Order of two Bloch levels at H in a body-centred cubic lattice with space group I4₁32

A particle in the infinite continuum has H = −∇² + V, with

V = 0.5 C₁ + C₂ − 0.5 C₃
C₁ = sin(x + y) + sin(x − y) + cyclic
C₂ = sin 2x cos y sin z + cyclic
C₃ = cos(2x + 2y) + cos(2x − 2y) + cyclic

Lengths are in units of a/2π and energies of (2πħ/a)²/2m, for a cube of side a. Reciprocal vectors G = (h, j, l) have integer entries with h + j + l even, and |G|² = h² + j² + l².

At Bloch vector k = (1, 0, 0), sector A is even under (x, y, z) → (−y + π/2, −x + π/2, −z + π/2) and (−y + π/2, x + 3π/2, z + π/2). Sector B is even under (−x, −y + π, z), and odd under (−z + π/2, −y + π/2, −x + π/2). Bound their lowest levels, E_A and E_B, and Δ = E_B − E_A. “+ cyclic” adds the two images, under x → y → z → x, of all the terms before it in its sum.

Bounds are rounded outwards (lower ones down, upper ones up), and each term in a sum's upper bound is rounded up. Percentages, and bounds on Δ for this V, come from the printed numbers.

Term by term V ≥ −(0.5×6 + 1×3 + 0.5×6) = −9, and subdividing the cell proves V ≥ v = −3.13.

Sector A has symmetrized waves of kinetic energy 1, 3, 5, …, of which eleven are needed.

function | kinetic energy t | mean square
f₁ = sin x + cos y | 1 | 1
f₂ = cos x cos y sin z + sin x sin y cos z | 3 | 1/4
f₃ = cos 2x cos y − sin x cos 2y | 5 | 1/2
f₄ = sin 2x sin z + sin 2y cos z | 5 | 1/2
f₅ = sin x cos 2z − cos y cos 2z | 5 | 1/2
f₆ = cos 2x sin 2y cos z − sin 2x cos 2y sin z | 9 | 1/4
f₇ = cos 2x cos y cos 2z + sin x cos 2y cos 2z | 9 | 1/4
f₈ = sin 2x sin y sin 2z + cos x sin 2y sin 2z | 9 | 1/4
f₉ = cos 3x cos y sin z − sin x sin 3y cos z | 11 | 1/4
f₁₀ = sin 3x cos 2y + cos 2x cos 3y | 13 | 1/2
f₁₁ = sin 3x cos 2z + cos 3y cos 2z | 13 | 1/2

C₁f₁ = f₁ + 2 f₂ − f₃ + f₄
C₂f₁ = (1/2) f₂ + (1/2) f₄ − (1/2) f₆ + (1/2) f₈ − (1/2) f₉
C₃f₁ = f₃ − f₅ + 2 f₇ + f₁₀ + f₁₁
Vf₁ = 0.5 f₁ + 1.5 f₂ − f₃ + f₄ + 0.5 f₅ − 0.5 f₆ − f₇ + 0.5 f₈ − 0.5 f₉ − 0.5 f₁₀ − 0.5 f₁₁

So f₁ has energy θ = 1 + 0.5 = 1.5, and squared couplings (after normalization) w₂ = 1.5²/4 = 0.5625, w₃ = 1²/2 = 0.5, w₄ = 1²/2 = 0.5, w₅ = 0.5²/2 = 0.125, w₆ = 0.5²/4 = 0.0625, w₇ = 1²/4 = 0.25, w₈ = 0.5²/4 = 0.0625, w₉ = 0.5²/4 = 0.0625, w₁₀ = 0.5²/2 = 0.125 and w₁₁ = 0.5²/2 = 0.125. W = V − v is nonnegative with mean 3.63 in f₁, so Cauchy–Schwarz gives W ≥ |Wf₁⟩⟨Wf₁|/⟨f₁, Wf₁⟩ (Aronszajn). This rank-one term lifts the lowest level of −∇² + v from −2.13 to at least E, for any E between that and the next level, −0.13, at which Σ w/(t + v − E) ≤ 3.63²/(E + 2.13) − 3.63. At E = −0.32 the left side is 0.5625/0.19 + 1.125/2.19 + 0.375/6.19 + 0.0625/8.19 + 0.25/10.19 ≤ 2.961 + 0.514 + 0.061 + 0.008 + 0.025 = 3.569 and the right is at least 3.65, so E_A ≥ −0.32. V averages 0.25 in f₂, so f₁ + u f₂ has energy (1.5 + 0.75 u + 0.8125 u²)/(1 + 0.25 u²), and u = −0.74 gives E_A ≤ 1.23.

Sector B starts at t = 1, 3, 5, …, of which eleven are needed.

function | t | mean square
g₁ = cos x − sin z | 1 | 1
g₂ = cos x sin y cos z − sin x cos y sin z | 3 | 1/4
g₃ = sin 2x cos y − sin y sin 2z | 5 | 1/2
g₄ = cos 2x sin z + cos x cos 2z | 5 | 1/2
g₅ = cos x cos 2y + cos 2y sin z | 5 | 1/2
g₆ = sin 2x sin 2y cos z − sin x sin 2y sin 2z | 9 | 1/4
g₇ = cos 2x cos 2y sin z − cos x cos 2y cos 2z | 9 | 1/4
g₈ = cos 2x sin y sin 2z + sin 2x cos y cos 2z | 9 | 1/4
g₉ = sin 3x cos y sin z + cos x sin y cos 3z | 11 | 1/4
g₁₀ = cos 3x cos 2y − cos 2y sin 3z | 13 | 1/2
g₁₁ = cos 3x cos 2z − cos 2x sin 3z | 13 | 1/2

C₁g₁ = −g₁ + 2 g₂ + g₃ + g₄
C₂g₁ = −(1/2) g₂ − (1/2) g₃ + (1/2) g₆ + (1/2) g₈ + (1/2) g₉
C₃g₁ = g₄ + g₅ − 2 g₇ + g₁₀ + g₁₁
Vg₁ = −0.5 g₁ + 0.5 g₂ − 0.5 g₅ + 0.5 g₆ + g₇ + 0.5 g₈ + 0.5 g₉ − 0.5 g₁₀ − 0.5 g₁₁

Here θ = 1 − 0.5 = 0.5, and w₂ = 0.5²/4 = 0.0625, w₅ = 0.5²/2 = 0.125, w₆ = 0.5²/4 = 0.0625, w₇ = 1²/4 = 0.25, w₈ = 0.5²/4 = 0.0625, w₉ = 0.5²/4 = 0.0625, w₁₀ = 0.5²/2 = 0.125 and w₁₁ = 0.5²/2 = 0.125. Now W has mean 2.63, and E = −0.21 lies between −2.13 and −0.13. The sum is 0.0625/0.08 + 0.125/2.08 + 0.375/6.08 + 0.0625/8.08 + 0.25/10.08 ≤ 0.782 + 0.061 + 0.062 + 0.008 + 0.025 = 0.938, against 2.63²/1.92 − 2.63 ≥ 0.972, so E_B ≥ −0.21. V averages 0.25 in g₂, so g₁ + u g₂ has energy (0.5 + 0.25 u + 0.8125 u²)/(1 + 0.25 u²), and u = −0.18 gives E_B ≤ 0.48.

So far −1.44 ≤ Δ ≤ 0.8, which leaves the order open. Now let P project on a sector's n functions of least kinetic energy, listed above or not. Ritz's upper bound ignores the rest. Schur's lower bound keeps the couplings to them, but lowers V to −3.13 among them. Aronszajn's lowers W = V + 3.13 ≥ 0 to WP(PWP)⁻¹PW, and also bounds the second level, which Temple's inequality needs.

sector | n | Ritz (upper) | Schur | Aronszajn | Temple | (upper − best lower)/splitting | time
A | 1 | 1.50 | −0.52 | −0.32 | no bound | 321% | 4 ms
A | 5 | 0.998 | 0.927 | 0.930 | 0.760 | 12% | 5 ms
A | 12 | 0.970 | 0.940 | 0.941 | 0.830 | 5.1% | 6 ms
A | 30 | 0.94679 | 0.94637 | 0.94638 | 0.94253 | 0.072% | 9 ms
A | 74 | 0.9464311 | 0.9464262 | 0.9464263 | 0.9463396 | 0.00085% | 21 ms
B | 1 | 0.50 | −0.24 | −0.21 | no bound | 125% | 5 ms
B | 5 | 0.46 | 0.34 | 0.35 | 0.16 | 19% | 4 ms
B | 12 | 0.405 | 0.373 | 0.374 | 0.288 | 5.5% | 6 ms
B | 30 | 0.37997 | 0.37972 | 0.37972 | 0.37760 | 0.044% | 11 ms
B | 74 | 0.37974566 | 0.37974522 | 0.37974522 | 0.37973814 | 7.8×10⁻⁵% | 22 ms

Hence −0.56668588 ≤ Δ ≤ −0.56668064, and B is lower. Among all the levels at this k (uncertified), E_A is shared by bands 4 to 6 and E_B is shared by bands 1 to 3.

First-order perturbation theory gives Δ = −1. Second order gives 1.5 − 0.5625/2 − 1.125/4 − 0.375/8 − 0.0625/10 − 0.25/12 ≈ 0.8635 for A, which is provably too low, by about 15% of |Δ|. For B it gives 0.5 − 0.0625/2 − 0.125/4 − 0.375/8 − 0.0625/10 − 0.25/12 ≈ 0.3635, which is provably too low, by about 2.9% of |Δ|.

By Hellmann–Feynman, ⟨C⟩ is a level's slope in that term's amplitude. The means in the converged states are uncertified, and the last column is proved.

term | mean in f₁ | in state A | in g₁ | in state B | Δ without the term
C₁ | 1 | 0.005 | −1 | −1.09 | [−0.000001, 0.000001]
C₂ | 0 | −0.19 | 0 | 0.01 | [−0.800, −0.799]
C₃ | 0 | 0.61 | 0 | 0.39 | [−0.648, −0.647]